From DG towards DQG, one inequality at a time: the ozone radical cation (O₃⁺), (5e, 4o)

The model geometry is C2v, with these bond lengths in Å: O1–O2, O2–O3 1.19. Angle: O1–O2–O3 136°. H is the Coulomb Hamiltonian of 5 electrons in the 4 natural orbitals of a ²A₁ CASSCF/cc-pVDZ solution, with 9 inner orbitals (5 a₁, 4 b₂) kept full. This finite model is defined by its integrals in double precision, and its lower bounds say nothing about the continuum.

Orbitals (C2v labels; main atomic weights):
1 (b₁): π(O–O); O2 2p 74%, O1/O3 2p 25%
2 (a₂): nonbonding π; O1/O3 2p 100%
3 (a₁): in-plane π*(O–O); O1/O3 2p 63%, O2 2p 30%
4 (b₁): π*(O–O); O1/O3 2p 73%, O2 2p 26%

The determinant Φ with occupations |2210⟩ and unpaired spins up lies at −223.7835 hartree. E is H's lowest doublet eigenvalue, in millihartree (mEh) from there, and −E will be called the correlation energy. Starting from the DG lower bound, how much does each short violated inequality of type Q buy?

Energy bounds are rounded outwards (lower ones down, upper ones up). The gaps and percentages that follow come from the printed numbers.

⟨H⟩ is linear in the one- and two-electron density matrices (the moments), so its minimum under conditions that every state obeys is a lower bound, here certified in interval arithmetic. The minimizing moments are called the optimum. With annihilators a, occupations n = a†a and their total N, ⟨B†B⟩ ≥ 0 for any linear combination B of monomials aa (D), a†a† (Q) or a†a (G). With S_z = S = 1/2, the sum rules are ⟨X(N↑ − 3)⟩ = ⟨X(N↓ − 2)⟩ = ⟨XS₊⟩ = 0 for X = 1 or a†a.

Full CI (5 ²A₁ functions) gives a state Ψ with the leading weights |2210⟩ 0.848, |2012⟩ 0.148, |0212⟩ 0.0037 and occupations 1.993, 1.704, 1.000, 0.303. Ψ proves E ≤ −109.6196 and is numerically exact, so a lower bound's gap to that is its own slack. DG gives E ≥ −132.0, a gap of 20% of the correlation energy, and DQG gives E ≥ −109.6223 (0.0025%, in 0.05 s). Each step below finds a few monomials that expose a violation in the last optimum, imposes the condition on all their combinations (a small block of its matrix), and minimizes again. Progress is given as a share of the way from DG to DQG. Moments are uncertified, and those of the DG optimum include the occupations 1.929, 1.682, 1.011, 0.379.

Step 1. The optimum violates Q on orbitals 2 [nonbonding π] and 4 [π*(O–O)]. Take B₁ = a†₄↑a†₄↓ and B₂ = a†₂↑a†₂↓.
rounded mean of | Ψ | DG
B₁†B₁ = (1−n₄↑)(1−n₄↓) = 1 − n₄↑ − n₄↓ + n₄↑n₄↓ | 0.848 | 0.797
B₂†B₂ = (1−n₂↑)(1−n₂↓) = 1 − n₂↑ − n₂↓ + n₂↑n₂↓ | 0.148 | 0.100
B₁†B₂ = a₄↓a₄↑a†₂↑a†₂↓ = a†₂↑a†₂↓a₄↓a₄↑ | −0.354 | −0.326
In the last column the cross term's size exceeds the Cauchy–Schwarz limit √(0.797×0.100) = 0.282. For B = B₁ + 2B₂, ⟨B†B⟩ = 0.797 + 4×0.100 − 4×0.326 = −0.107, against 0.024 in Ψ. Then E ≥ −130.2, up by 1.8, and 8.0% of the way.

Step 2. The optimum violates Q on orbitals 1 [π(O–O)], 2 [nonbonding π] and 4 [π*(O–O)]. Take B₁ = a†₄↑a†₄↓, B₂ = a†₂↑a†₂↓ and B₃ = a†₁↑a†₁↓.
rounded mean of | Ψ | after step 1
B₁†B₁ = (1−n₄↑)(1−n₄↓) = 1 − n₄↑ − n₄↓ + n₄↑n₄↓ | 0.848 | 0.800
B₂†B₂ = (1−n₂↑)(1−n₂↓) = 1 − n₂↑ − n₂↓ + n₂↑n₂↓ | 0.148 | 0.125
B₃†B₃ = (1−n₁↑)(1−n₁↓) = 1 − n₁↑ − n₁↓ + n₁↑n₁↓ | 0.004 | 0.013
B₁†B₂ = a₄↓a₄↑a†₂↑a†₂↓ = a†₂↑a†₂↓a₄↓a₄↑ | −0.354 | −0.317
B₁†B₃ = a₄↓a₄↑a†₁↑a†₁↓ = a†₁↑a†₁↓a₄↓a₄↑ | −0.056 | −0.159
B₂†B₃ = a₂↓a₂↑a†₁↑a†₁↓ = a†₁↑a†₁↓a₂↓a₂↑ | 0.023 | −0.014
For B = B₁ + 2B₂ + 2B₃, the last column gives ⟨B†B⟩ = 0.800 + 4×0.125 + 4×0.013 − 4×0.317 − 4×0.159 − 8×0.014 = −0.664, against 0.000 in Ψ. Then E ≥ −120.9, up by 9.3, and 50% of the way.

Step 3. The optimum violates Q on orbitals 1 [π(O–O)] and 4 [π*(O–O)]. For B = a†₁↓a†₄↑, B†B = (1−n₁↓)(1−n₄↑) = 1 − n₁↓ − n₄↑ + n₁↓n₄↑ has the rounded mean 0.000 in Ψ, but −0.021 in that optimum. Then E ≥ −118.4, up by 2.5, and 61% of the way.

Step 4. The optimum violates Q on orbitals 1 [π(O–O)] and 4 [π*(O–O)]. Take B₁ = a†₁↑a†₁↓ and B₂ = a†₁↓a†₄↑.
rounded mean of | Ψ | after step 3
B₁†B₁ = (1−n₁↑)(1−n₁↓) = 1 − n₁↑ − n₁↓ + n₁↑n₁↓ | 0.004 | 0.019
B₂†B₂ = (1−n₁↓)(1−n₄↑) = 1 − n₁↓ − n₄↑ + n₁↓n₄↑ | 0.000 | 0.000
B₁†B₂ = (1 − n₁↓)a†₄↑a₁↑ | 0.000 | −0.024
In the last column B₂ has a mean square of about zero, which by Cauchy–Schwarz leaves no room for such a cross term. For B = B₁ + B₂, ⟨B†B⟩ = 0.019 + 0.000 − 2×0.024 = −0.029, against 0.004 in Ψ. Then E ≥ −115.8, up by 2.6, and 72% of the way.

Step 5. The optimum violates Q on orbitals 1 [π(O–O)] and 3 [in-plane π*(O–O)]. For B = a†₁↓a†₃↑, B†B = (1−n₁↓)(1−n₃↑) = 1 − n₁↓ − n₃↑ + n₁↓n₃↑ has the rounded mean 0.000 in Ψ, but −0.011 in that optimum. Then E ≥ −115.4, up by 0.4, and 74% of the way.

Step 6. The optimum violates Q on orbitals 1 [π(O–O)], 2 [nonbonding π] and 4 [π*(O–O)]. Take B₁ = a†₂↓a†₄↑ and B₂ = a†₁↓a†₂↑.
rounded mean of | Ψ | after step 5
B₁†B₁ = (1−n₂↓)(1−n₄↑) = 1 − n₂↓ − n₄↑ + n₂↓n₄↑ | 0.000 | 0.130
B₂†B₂ = (1−n₁↓)(1−n₂↑) = 1 − n₁↓ − n₂↑ + n₁↓n₂↑ | 0.000 | 0.014
B₁†B₂ = a₄↑a₂↓a†₁↓a†₂↑ = a†₁↓a†₂↑a₄↑a₂↓ | 0.000 | −0.060
In the last column the cross term's size exceeds the Cauchy–Schwarz limit √(0.130×0.014) = 0.043. For B = B₁ + 2B₂, ⟨B†B⟩ = 0.130 + 4×0.014 − 4×0.060 = −0.054, against 0.000 in Ψ. Then E ≥ −113.6, up by 1.8, and 82% of the way.

Step 7. The optimum violates Q on orbitals 1 [π(O–O)], 2 [nonbonding π] and 4 [π*(O–O)]. Take B₁ = a†₁↓a†₂↑ and B₂ = a†₂↑a†₄↓.
rounded mean of | Ψ | after step 6
B₁†B₁ = (1−n₁↓)(1−n₂↑) = 1 − n₁↓ − n₂↑ + n₁↓n₂↑ | 0.000 | 0.016
B₂†B₂ = (1−n₂↑)(1−n₄↓) = 1 − n₂↑ − n₄↓ + n₂↑n₄↓ | 0.000 | 0.010
B₁†B₂ = (1 − n₂↑)a†₄↓a₁↓ | 0.000 | 0.019
In the last column the cross term's size exceeds the Cauchy–Schwarz limit √(0.016×0.010) = 0.013. For B = B₁ − B₂, ⟨B†B⟩ = 0.016 + 0.010 − 2×0.019 = −0.012, against 0.000 in Ψ. Then E ≥ −113.5, up by 0.1, and 83% of the way.

Step 8. The optimum violates Q on orbitals 1 [π(O–O)], 2 [nonbonding π] and 4 [π*(O–O)]. Take B₁ = a†₄↑a†₄↓, B₂ = a†₂↑a†₂↓ and B₃ = a†₁↑a†₄↓.
rounded mean of | Ψ | after step 7
B₁†B₁ = (1−n₄↑)(1−n₄↓) = 1 − n₄↑ − n₄↓ + n₄↑n₄↓ | 0.848 | 0.829
B₂†B₂ = (1−n₂↑)(1−n₂↓) = 1 − n₂↑ − n₂↓ + n₂↑n₂↓ | 0.148 | 0.112
B₃†B₃ = (1−n₁↑)(1−n₄↓) = 1 − n₁↑ − n₄↓ + n₁↑n₄↓ | 0.000 | 0.005
B₁†B₂ = a₄↓a₄↑a†₂↑a†₂↓ = a†₂↑a†₂↓a₄↓a₄↑ | −0.354 | −0.297
B₁†B₃ = −(1 − n₄↓)a†₁↑a₄↑ | 0.004 | −0.038
B₂†B₃ = a₂↓a₂↑a†₁↑a†₄↓ = a†₁↑a†₄↓a₂↓a₂↑ | −0.002 | −0.002
For B = B₁ + 2B₂ + 2B₃, the last column gives ⟨B†B⟩ = 0.829 + 4×0.112 + 4×0.005 − 4×0.297 − 4×0.038 − 8×0.002 = −0.059, against 0.024 in Ψ. Then E ≥ −111.7, up by 1.8, and 91% of the way.

Step 9. The optimum violates Q on orbitals 1 [π(O–O)], 2 [nonbonding π] and 4 [π*(O–O)]. Take B₁ = a†₂↓a†₄↑, B₂ = a†₁↓a†₂↑ and B₃ = a†₁↑a†₂↓.
rounded mean of | Ψ | after step 8
B₁†B₁ = (1−n₂↓)(1−n₄↑) = 1 − n₂↓ − n₄↑ + n₂↓n₄↑ | 0.000 | 0.090
B₂†B₂ = (1−n₁↓)(1−n₂↑) = 1 − n₁↓ − n₂↑ + n₁↓n₂↑ | 0.000 | 0.021
B₃†B₃ = (1−n₁↑)(1−n₂↓) = 1 − n₁↑ − n₂↓ + n₁↑n₂↓ | 0.000 | 0.013
B₁†B₂ = a₄↑a₂↓a†₁↓a†₂↑ = a†₁↓a†₂↑a₄↑a₂↓ | 0.000 | −0.044
B₁†B₃ = (1 − n₂↓)a†₁↑a₄↑ | 0.000 | 0.037
B₂†B₃ = a₂↑a₁↓a†₁↑a†₂↓ = a†₁↑a†₂↓a₂↑a₁↓ | 0.000 | −0.007
For B = B₁ + B₂ − B₃, the last column gives ⟨B†B⟩ = 0.090 + 0.021 + 0.013 − 2×0.044 − 2×0.037 + 2×0.007 = −0.024, against 0.000 in Ψ. Then E ≥ −111.0, up by 0.7, and 94% of the way.

Step 10. The optimum violates Q on orbitals 1 [π(O–O)] and 3 [in-plane π*(O–O)]. For B = a†₁↑a†₃↑, B†B = (1−n₁↑)(1−n₃↑) = 1 − n₁↑ − n₃↑ + n₁↑n₃↑ has the rounded mean 0.000 in Ψ, but −0.005 in that optimum. Then E ≥ −110.7, up by 0.3, and 95% of the way.

Some later steps, taken in the same way:
step | type | the block's lowest eigenvalue | E ≥ | of the way | gap over −E
15 | Q | −0.00017 | −109.7 | 99.7% | 0.073%
20 | Q | −0.000060 | −109.7 | 99.7% | 0.073%
21 | Q | −0.000006 | −109.7 | 99.7% | 0.073%

At step 10, withdrawing the block of step 1, 2, 3, 4, 5, 6, 7, 8, 9 or 10 would cost under 0.1, 11.9, under 0.1, 3.4, 1.7, under 0.1, 0.3, 2.5, 1.0 or 0.3 mEh. After step 21 the search finds nothing more to add. After step 21, the whole matrix still has an eigenvalue of −0.00002 in Q.